The Neumann gap of a polyomino of 19 squares

· · · · A · ·
· · B C D E F
· · · G · · ·
· H I J K · ·
L M · N O · ·
P · · · Q · ·
R · · · S · ·

With ∂ψ/∂n = 0 on the boundary of these 19 unit squares, the continuum −∇² has λ₁ = 0. Bound λ₂. Does the Payne–Weinberger bound for convex regions survive?

Bounds are rounded outwards (lower ones down, upper ones up). Widths and ratios come from the printed bounds.

Let m be the mean of ψ on a square. Over adjacent pairs, Σ(m − m′)² ≤ ∫|∇ψ|², and the variance within the squares is at most ∫|∇ψ|²/π². Adding the variances between and within them gives 1/λ₂ ≤ 1/a + 1/π², where a is the gap of the squares' graph Laplacian.

Dropping NO leaves a tree. Join every pair of squares by its path. By Cauchy–Schwarz, 19/a is at most the largest total length of the paths through one link.

link | smaller side | sizes | each side's summed distances to it | total length
GJ | ABCDEFG | 7, 12 | 15, 32 | 7×12 + 12×15 + 7×32 = 488
IJ | HILMPR | 6, 13 | 15, 33 | 6×13 + 13×15 + 6×33 = 471
CG | ABCDEF | 6, 13 | 9, 44 | 6×13 + 13×9 + 6×44 = 459
HI | HLMPR | 5, 14 | 10, 46 | 5×14 + 14×10 + 5×46 = 440
HM | LMPR | 4, 15 | 6, 60 | 4×15 + 15×6 + 4×60 = 390
CD | ADEF | 4, 15 | 4, 58 | 4×15 + 15×4 + 4×58 = 352
JK | KOQS | 4, 15 | 6, 44 | 4×15 + 15×6 + 4×44 = 326
LM | LPR | 3, 16 | 3, 75 | 3×16 + 16×3 + 3×75 = 321
KO | OQS | 3, 16 | 3, 59 | 3×16 + 16×3 + 3×59 = 273
LP | PR | 2, 17 | 1, 91 | 2×17 + 17×1 + 2×91 = 233
OQ | QS | 2, 17 | 1, 75 | 2×17 + 17×1 + 2×75 = 201
DE | EF | 2, 17 | 1, 74 | 2×17 + 17×1 + 2×74 = 199
PR | R | 1, 18 | 0, 108 | 18 + 108 = 126
QS | S | 1, 18 | 0, 92 | 18 + 92 = 110
EF | F | 1, 18 | 0, 91 | 18 + 91 = 109
AD | A | 1, 18 | 0, 76 | 18 + 76 = 94
BC | B | 1, 18 | 0, 65 | 18 + 65 = 83
JN | N | 1, 18 | 0, 53 | 18 + 53 = 71

So a ≥ 19/488 and λ₂ ≥ 0.0387. The full Laplacian has the diagonal (1, 1, 3, 3, 2, 1, 2, 2, 2, 4, 2, 2, 2, 2, 3, 2, 2, 1, 1). With 0.0589 taken off it, the pivots are 0.941, 0.941, 1.88, 1.35, 1.20, 0.107, 0.046, 1.94, 1.43, −18.7, 1.99, 1.94, 0.731, 1.99, 1.96, 1.06, 1.43, 0.00025, 0.163. Only J's is negative, so a > 0.0589 and λ₂ ≥ 0.0585. From above, try a bilinear ψ with these corner values:

  ·   ·   ·   · −16 −16   ·   ·
  ·   · −11 −11 −14 −16 −19 −20
  ·   · −11  −9 −10 −17 −19 −20
  ·  12   9   0  −2  −1   ·   ·
 18  15  11   2   0   0   ·   ·
 20  18  15   1   1   1   ·   ·
 22  22   ·   ·   1   1   ·   ·
 23  23   ·   ·   1   1   ·   ·

Summed from A to S, ∫|∇ψ|² = (16 + 16 + 82 + 160 + 40 + 6 + 448 + 112 + 510 + 48 + 16 + 76 + 148 + 10 + 6 + 64 + 0 + 6 + 0)/6 = 294, ∫ψ² = (8656 + 3976 + 4396 + 7384 + 11362 + 13692 + 1216 + 5026 + 1344 + 24 + 28 + 11380 + 7906 + 40 + 12 + 15160 + 36 + 18228 + 36)/36 = 18317/6 and ∫ψ = 7/4. Without its mean, ψ gives λ₂ ≤ 0.0964. On triangles of diameter h, Crouzeix–Raviart elements with Liu's correction, and conforming linear ones, give these lower and upper bounds:

h | edges | lower | upper | width/upper | time
1 | 133 | 0.0696 | 0.0964 | 28% | 7 ms
1/2 | 494 | 0.0756 | 0.0863 | 12% | 10 ms
1/4 | 1900 | 0.0784 | 0.0827 | 5.2% | 30 ms
1/8 | 7448 | 0.0795 | 0.0813 | 2.2% | 0.2 s (also bounding λ₃ to λ₆)

The farthest corners are 7 apart across and 6 in height. For a convex region, Payne and Weinberger would give λ₂ ≥ π²/85 = 0.116. Here that is false: it is 1.43 times the upper bound 0.0813, and the bilinear trial state already refutes it.